Weighted Anderson clusters for the spin-1 Heisenberg period-three chain with biquadratic exchange

Each cell n ∈ ℤ has spins aₙ, bₙ and cₙ of length 1 (ħ = 1), and

H = Σₙ [aₙ·bₙ + 0.25 bₙ·cₙ + 0.75 cₙ·aₙ₊₁ + 0.5 (aₙ·bₙ)² + 0.125 (bₙ·cₙ)² + 0.375 (cₙ·aₙ₊₁)²].

Bound the ground-state energy per cell, e, by sharing each coupling among its copies in a finite cluster, equally and then optimally.

Gaps come from the printed, rounded bounds.

If the translates of K add up to H, then e is at least K's lowest level. All bounds are verified and rounded outwards. On the consecutive sites a₁, b₁, c₁, a₂, b₂, c₂ (written a₁…c₂), equal shares give

K = (1/2) (a₁·b₁ + a₂·b₂) + (1/8) (b₁·c₁ + b₂·c₂) + (3/4) c₁·a₂ + (1/4) [(a₁·b₁)² + (a₂·b₂)²] + (1/16) [(b₁·c₁)² + (b₂·c₂)²] + (3/8) (c₁·a₂)².

The lowest sectors of K begin at −0.8103 for total spin 0 (15 multiplets), −0.795 for 1 (36), −0.750 for 2 (40) and −0.430 for 3 (29). So e ≥ −0.811.

The lowest multiplet has ⟨a₁·b₁⟩ = −1.023 and ⟨a₂·b₂⟩ = −1.072; ⟨b₁·c₁⟩ = −0.76 and ⟨b₂·c₂⟩ = −0.98; ⟨(a₁·b₁)²⟩ = 1.07 and ⟨(a₂·b₂)²⟩ = 1.29; ⟨(b₁·c₁)²⟩ = 1.589 and ⟨(b₂·c₂)²⟩ = 1.609. To first order, moving part of a positive coupling to a copy with a higher mean raises the level, though the joint optimum need not follow this for every copy. Optimizing and rounding gives

K = 0.35 a₁·b₁ + 0.65 a₂·b₂ + 0.2 b₁·c₁ + 0.05 b₂·c₂ + 0.75 c₁·a₂ + 0.15 (a₁·b₁)² + 0.35 (a₂·b₂)² + 0.1 (b₁·c₁)² + 0.025 (b₂·c₂)² + 0.375 (c₁·a₂)².

The lowest sectors of K begin at −0.796 for total spin 0, −0.787 for 1, −0.759 for 2 and −0.392 for 3. So e ≥ −0.796.

Matrix-product states of bond dimension χ give e ≤ −0.677 (χ = 2), −0.753 (χ = 4), −0.758 (χ = 8) and −0.761 (χ = 16 to 48). For 8 of the 16 clusters tried, picked by their results, the table has the lower bound with equal shares, that level's total spin, and the bound with optimized shares. A gap is the distance to −0.761 as a fraction of that bound's depth below the infinite-temperature energy of 4/3.

cluster | spins | states | equal shares | total spin | gap | optimized | gap | time
c₁…c₂ | 4 | 81 | −0.816 | 1 | 2.6% | −0.816 | 2.6% | 0.01 s
a₁…b₂ | 5 | 243 | −0.796 | 1 | 1.7% | −0.796 | 1.7% | 0.04 s
b₁…c₂ | 5 | 243 | −0.809 | 0 | 2.3% | −0.808 | 2.2% | 0.05 s
c₁…a₃ | 5 | 243 | −0.797 | 1 | 1.7% | −0.796 | 1.7% | 0.04 s
a₁…c₂ | 6 | 729 | −0.811 | 0 | 2.4% | −0.796 | 1.7% | 0.1 s
c₁…c₃ | 7 | 2187 | −0.794 | 1 | 1.6% | −0.779 | 0.86% | 0.2 s
c₁…a₄ | 8 | 6561 | −0.784 | 1 | 1.1% | −0.775 | 0.67% | 0.7 s
a₁…c₃ | 9 | 19683 | −0.789 | 0 | 1.3% | −0.775 | 0.67% | 3 s

So −0.775 ≤ e ≤ −0.761. The lower bound comes from the row a₁…c₃, whose shares are listed below. The cluster b₁…c₂, which cuts a₁·b₁, (a₁·b₁)² on the left and c₂·a₃, (c₂·a₃)² on the right, leaves an optimized gap of 0.047, which is 1.3 times the 0.035 of c₁…a₃, which cuts b₁·c₁, (b₁·c₁)² on the left and a₃·b₃, (a₃·b₃)² on the right.

On a₁…c₃, the rounded shares below, listed from left to right, prove e ≥ −0.775. At the optimum, some state of the lowest level gives all copies of a term one mean. The means are uncertified.

term | copies' means at equal shares | new shares | common mean at the optimum | trial state
aₙ·bₙ | −1.03, −1.07, −1.09 | 0.1, 0.65, 0.25 | −1.061 | −1.041
bₙ·cₙ | −0.74, −0.75, −1.01 | 0.07, 0.15, 0.03 | −0.761 | −0.595
cₙ·aₙ₊₁ | −1.07, −1.08 | 0.35, 0.4 | −1.065 | −1.043
(aₙ·bₙ)² | 1.09, 1.25, 1.31 | 0.04, 0.32, 0.14 | 1.209 | 1.150
(bₙ·cₙ)² | 1.62, 1.64, 1.67 | 0.03, 0.075, 0.02 | 1.630 | 1.556
(cₙ·aₙ₊₁)² | 1.24, 1.29 | 0.18, 0.195 | 1.248 | 1.177

Periodic rings have the uncertified energies per cell −0.7957 for 2 cells (below [−0.775, −0.761]) and −0.7742 for 3 (inside).

With coupling J on (cₙ·aₙ₊₁)², the cluster a₁…c₂ has these rounded best shares. The upper bounds use χ ≤ 16.

J | equal-share bound | shares of aₙ·bₙ | bₙ·cₙ | (aₙ·bₙ)² | (bₙ·cₙ)² | e ≥ | e ≤
0.1875 | −1.114 | 0.02, 0.98 | 0.125, 0.125 | 0.02, 0.48 | 0.06, 0.065 | −1.0838 | −1.0788
0.5625 | −0.599 | 0.14, 0.86 | 0.16, 0.09 | 0.06, 0.44 | 0.08, 0.045 | −0.584 | −0.558
0.75 | −0.402 | 0.1, 0.9 | 0.15, 0.1 | 0.05, 0.45 | 0.05, 0.075 | −0.387 | −0.365
1.125 | −0.020 | 0, 1 | 0.15, 0.1 | 0, 0.5 | 0.05, 0.075 | −0.004 | 0.015